The equation of state of the Hubbard model on a branched chain with three sites per cell

Spin-½ electrons move on an infinite one-dimensional lattice with sites A, B and C in each cell. Each cell's bonds, with the far end's cell offset in brackets, are of three types:
  α: A–B
  β: A–C
  γ: B–B(1)
Coordination numbers are 2 for A, 3 for B, and 1 for C.

  H = −Σ_bonds t T_ij + Σ_sites U d_i,

with T_ij = Σ_σ (c†_iσ c_jσ + h.c.), n_i = n_i↑ + n_i↓ and d_i = n_i↑ n_i↓. Here t = 1 and U = 4. Let e(n) be the ground-state energy per site at n electrons per site. What do bounds on it prove about the chemical potential, the charge gap at n = 2/3 and phase separation?

Bounds are rounded outwards (lower ones down, upper ones up), the lines' intercepts down and trial values Φ up. Percentages come from the printed numbers.

Lower bounds come from Anderson's argument. In a symmetry-averaged state equivalent terms have equal means, so one cell of H − μ Σ n_i has the same mean as any cluster operator h with the same total coefficient for each type of term. That mean is at least the lowest level of h over all particle numbers. The coefficients are optimized on the sites A0 B0 C0 B1, and then on B0 A1 B1 C1 A2 B2 C2 B3, there with T_ij and S_i·S_j allowed on further pairs (S_i the spin at i), in 5 s a point. Sites are named by position, so B1 is site B of cell 1. Upper bounds are from matrix-product states of bond dimension up to 56. The gap between the two is given relative to the energy that the upper bound gains over uncorrelated sites, filled at random so as to minimize just the on-site terms.

At n = 2/3, with sites numbered from 1 as listed, the coefficients on four sites, at μ = −0.22, round to
  h = −T_12 − T_13 − T_24 + 4 d_1 + 2.8 d_2 + 1.2 d_4 + 4 d_3 + 0.22 n_1 + 0.05 n_2 + 0.17 n_4 + 0.22 n_3.
With 0, 1, 2, … electrons the lowest levels are about 0.00, −1.47, −2.387, −2.385, −1.82, 0.24, 3.38, 7.87, 13.32. The proved minimum gives e ≥ [−2.3874 − 0.22 × 2]/3 ≥ −0.9425. A separate certificate, not shown, has less rounded coefficients, and its own minimum over all particle numbers gives −0.9419.

The table's other lower bounds, including all those on 8 sites, come from separate certificates that are not shown. Unless stated otherwise, what follows uses the better lower bound in each row. Each certificate holds at every density, as a line of slope μ below e(n).
n | lower bound, 4 sites | lower bound, 8 sites | upper bound | uncorrelated sites | gap | the better bound's line
1/6 | −0.4136 | −0.3844 | −0.3619 | 0 | 6.2% | −0.0444 − 2.04n
1/3 | −0.7007 | −0.6122 | −0.5921 | 0 | 3.4% | −0.2926 − 0.959n
1/2 | −0.8967 | −0.7587 | −0.7367 | 0 | 3.0% | −0.4302 − 0.657n
2/3 | −0.9419 | −0.8106 | −0.7979 | 0 | 1.6% | −0.8286 + 0.027n
5/6 | −0.8985 | −0.7707 | −0.7365 | 0 | 4.6% | −1.2141 + 0.532n
1 | −0.7932 | −0.6072 | −0.5682 | 0 | 6.9% | −2.6072 + 2n
7/6 | −0.2319 | −0.1040 | −0.0698 | 0.6667 | 4.6% | −4.1512 + 3.469n
Exactly, e(0) = 0 and e(2) = 4.

Since e is convex, its slopes on either side of n lie between those of any chords to a lower and a higher density. The best chords give:
  n = 1/6: μ ≥ (−0.3844 − 0)/(1/6) ≥ −2.31 and μ ≤ (−0.5921 + 0.3844)/(1/6) ≤ −1.24
  n = 1/3: μ ≥ (−0.6122 + 0.3619)/(1/6) ≥ −1.51 and μ ≤ (−0.7367 + 0.6122)/(1/6) ≤ −0.74
  n = 1/2: μ ≥ (−0.7587 + 0.5921)/(1/6) ≥ −1.00 and μ ≤ (−0.7979 + 0.7587)/(1/6) ≤ −0.23
  n = 2/3: μ ≥ (−0.8106 + 0.7367)/(1/6) ≥ −0.45 and μ ≤ (−0.7365 + 0.8106)/(1/6) ≤ 0.45
  n = 5/6: μ ≥ (−0.7707 + 0.7979)/(1/6) ≥ 0.16 and μ ≤ (−0.5682 + 0.7707)/(1/6) ≤ 1.22
  n = 1: μ ≥ (−0.6072 + 0.7365)/(1/6) ≥ 0.77 and μ ≤ (−0.0698 + 0.6072)/(1/6) ≤ 3.23
  n = 7/6: μ ≥ (−0.1040 + 0.5682)/(1/6) ≥ 2.78 and μ ≤ (4 + 0.1040)/(5/6) ≤ 4.93
The charge gap at n = 2/3, the jump of the slope, is at most 0.45 + 0.45 = 0.9. Chords cannot show that it is positive.

If two densities coexist, e is linear between them. That rules out these pairs, and any that enclose them:
  0 and 1/3: mixed with weights 1/2 and 1/2, they have energy at least −0.3061, but e(1/6) ≤ −0.3619;
  1/6 and 1/2: mixed with weights 1/2 and 1/2, they have energy at least −0.5716, but e(1/3) ≤ −0.5921;
  1/3 and 2/3: mixed with weights 1/2 and 1/2, they have energy at least −0.7114, but e(1/2) ≤ −0.7367;
  1/2 and 5/6: mixed with weights 1/2 and 1/2, they have energy at least −0.7647, but e(2/3) ≤ −0.7979;
  2/3 and 1: mixed with weights 1/2 and 1/2, they have energy at least −0.7089, but e(5/6) ≤ −0.7365;
  5/6 and 7/6: mixed with weights 1/2 and 1/2, they have energy at least −0.4374, but e(1) ≤ −0.5682;
  1 and 2: mixed with weights 5/6 and 1/6, they have energy at least 0.1606, but e(7/6) ≤ −0.0698.

At a given μ the density minimizes e − μn. A line a + sn and a trial value Φ of e − μn then require a + (s − μ)n ≤ Φ.
  At μ = −1 the state with n = 1/3 reaches −0.2587, so n ≥ (−0.2587 + 0.0444)/(−2.04 + 1) ≥ 0.20 and n ≤ (−0.2587 + 0.4302)/(−0.657 + 1) ≤ 0.50.
  At μ = 0 the state with n = 2/3 reaches −0.7979, so n ≥ (−0.7979 + 0.4302)/(−0.657) ≥ 0.55 and n ≤ (−0.7979 + 1.2141)/0.532 ≤ 0.79.
  At μ = 1.5 the state with n = 1 reaches −2.0682, so n ≥ (−2.0682 + 1.2141)/(0.532 − 1.5) ≥ 0.88 and n ≤ (−2.0682 + 4.1512)/(3.469 − 1.5) ≤ 1.06.
  At μ = 2.5 the state with n = 1 reaches −3.0682, so n ≥ (−3.0682 + 1.2141)/(0.532 − 2.5) ≥ 0.94 and n ≤ (−3.0682 + 4.1512)/(3.469 − 2.5) ≤ 1.12.